Ground-space overlaps and the gap of a qutrit chain with a matrix-product ground state

On an infinite chain with the states |0⟩, |1⟩, |2⟩, Ω has amplitudes ⋯A(s₁)A(s₂)⋯, where
A(0) = [[2,−1], [1,1]]
A(1) = [[1,0], [−1,1]]
A(2) = [[1,0], [0,0]]
In H = Σhᵢ, each h projects 2 adjacent sites on the kernel of their density matrix in Ω. Bound the bulk gap Δ.

All bounds are rounded outwards (lower ones down, upper ones up). Percentages come from the printed bounds.

The entries of A(s₁)A(s₂) give the 2-site states that occur in Ω:
(1,1): 3|00⟩ + 3|01⟩ + 2|02⟩ + 2|10⟩ + |11⟩ + |12⟩ + 2|20⟩ + |21⟩ + |22⟩
(1,2): −3|00⟩ − |01⟩ − |10⟩ − |20⟩
(2,1): 3|00⟩ + |02⟩ − |10⟩ − 2|11⟩ − |12⟩
(2,2): |01⟩ + 2|10⟩ + |11⟩
They span 4 of 9 dimensions. Products of length 2 span all 2×2 matrices and 3 sites have exactly 4 zero-energy states. So on any longer stretch those differ only by their end indices, and Ω is the infinite chain's only one.

Lower bounds. Let εₘ be the least nonzero level of m consecutive terms with open ends. Terms more than 1 apart commute, so their products are ≥ 0, and ‖h‖ ≤ 1. Squaring the block and adding its translates, as Knabe did, then gives Δ ≥ (mεₘ − 1)/(m − 1), which no length below makes positive. A semidefinite program also finds a γ for which H² − γH splits into positive m-term pieces and positive distant products, so Δ ≥ γ.
m | largest matrix | εₘ ≥ | unknowns in the program | γ | seconds
2 | 27 | 0.2328 | 15 | fails (≈ −0.17) | 0.01
3 | 81 | 0.1297 | 276 | 0.00908 | 0.1
4 | 243 | 0.0872 | 3003 | 0.0188 | 10
5 | 729 | 0.0655 | – | not run | 0.5

The transfer map E(X) = ΣA(s)XA(s)ᵀ is [[6,−2,−2,1], [1,3,−1,−1], [1,−1,3,−1], [2,0,0,2]] on X₁₁,X₁₂,X₂₁,X₂₂. From (x − 4)(x − 6)(x² − 4x + 6) = 0 its top eigenvalue is λ = 6, with left eigenvector L = [[2,−1], [−1,1]] and right R = [[8,1], [1,4]]. The next in modulus is 4, so the correlation length is 2.47.

Inner products of n-site ground states are entries of Eⁿ:
E²: [[34,−16,−16,12], [6,8,−8,−3], [6,−8,8,−3], [16,−4,−4,6]]
E³: [[196,−100,−100,90], [30,20,−44,0], [30,−44,20,0], [100,−40,−40,36]]
E⁴: [[1156,−592,−592,576], [156,44,−212,54], [156,−212,44,54], [592,−280,−280,252]]
E⁵: [[6904,−3496,−3496,3492], [876,32,−992,432], [876,−992,32,432], [3496,−1744,−1744,1656]]
They fix δ = ‖G_XY G_YZ − G_XYZ‖, where G projects on the zero-energy states of adjacent stretches X, Y, Z. Following Fannes, Nachtergaele and Werner, cover the chain by blocks XY of m terms, s = |X| = |Z| sites apart. Each is at least εₘ(1 − G), and those projectors add up to an operator with gap at least 1 − 2δ. Averaging over the s placements gives Δ ≥ (s/m)εₘ(1 − 2δ):
2+1+2 sites: δ ≤ 0.818, no bound
2+2+2 sites: δ ≤ 0.618, no bound
3+2+3 sites: δ ≤ 0.658, no bound
3+3+3 sites: δ ≤ 0.472, Δ ≥ (3/5)·0.0655·0.056 ≥ 0.00220
Nachtergaele's martingale method instead sorts an excitation by the leftmost site Z at which it leaves the ground space. If YZ has n sites and m terms, X is infinite and δ√n < 1, then Δ ≥ εₘ(1 − δ√n)²/m:
∞+2+1 sites: δ ≤ 0.589, δ√3 ≤ 1.021, no bound
∞+3+1 sites: δ ≤ 0.409, δ√4 ≤ 0.818, Δ ≥ 0.1297·0.182²/3 ≥ 0.00143
∞+4+1 sites: δ ≤ 0.271, δ√5 ≤ 0.606, Δ ≥ 0.0872·0.394²/4 ≥ 0.00338
∞+5+1 sites: δ ≤ 0.174, δ√6 ≤ 0.427, Δ ≥ 0.0655·0.573²/5 ≥ 0.00430

One site has density matrix [[52,34,21], [34,40,23], [21,23,16]]/108. A single mode Σₓe^(ikx)(Oₓ − ⟨O⟩)Ω is orthogonal to Ω, so Δ is at most its energy f/S, where f and S are the Fourier sums over all x of ⟨O₀†HOₓ⟩ and of the connected Cₓ = ⟨O₀†Oₓ⟩. Cₓ and S come from unrounded values:
O | ⟨O⟩ | C₀, C₁, C₂ | f | k | S | Δ ≤
|0⟩⟨0| | 13/27 | 182/729, −109/2916, −35/5832 | 0.2331 − 0.1407 cos k | 0 | 769/4374 | 0.526
|0⟩⟨1| | 17/54 | 791/2916, 287/2916, 313/5832 | 530/5193 − 0.0678 cos k | 0 | 0.778 | 0.0441
|0⟩⟨2| | 7/36 | 143/1296, 41/1296, 17/1296 | 319/6924 − 0.03027 cos k | 0 | 959/3888 | 0.0641
|1⟩⟨0| | 17/54 | 0.382, 287/2916, 313/5832 | 0.408 − 0.0123 cos k | 0 | 0.889 | 0.446
|1⟩⟨1| | 10/27 | 170/729, −49/2916, −5/5832 | 955/3462 − 0.1188 cos k | 0 | 907/4374 | 0.758
|1⟩⟨2| | 23/108 | 0.103, −97/11664, −1/729 | 0.115 − 0.0585 cos k | 0 | 0.0754 | 0.750
|2⟩⟨0| | 7/36 | 575/1296, 41/1296, 17/1296 | 0.537 − 0.111 cos k | 0 | 0.580 | 0.735
|2⟩⟨1| | 23/108 | 0.325, −97/11664, −1/729 | 0.3660 − 0.1595 cos k | 0 | 0.2976 | 0.694
|2⟩⟨2| | 4/27 | 92/729, 2/729, 2/729 | 0.145 − 0.0512 cos k | 0 | 308/2187 | 0.667
Optimizing a plane wave of one tensor that replaces the A's on 1, 2, 3, 4, 5 sites (8, 24, 72, 216, 648 parameters, 2 s) gives Δ ≤ 0.0228, 0.0216, 0.0215, 0.0214, 0.0214 at k = 0.

So 0.0188 ≤ Δ ≤ 0.0214, a width of 12% of the upper bound. Overlapping blocks reach 10% of the upper bound, and the martingale method 20%.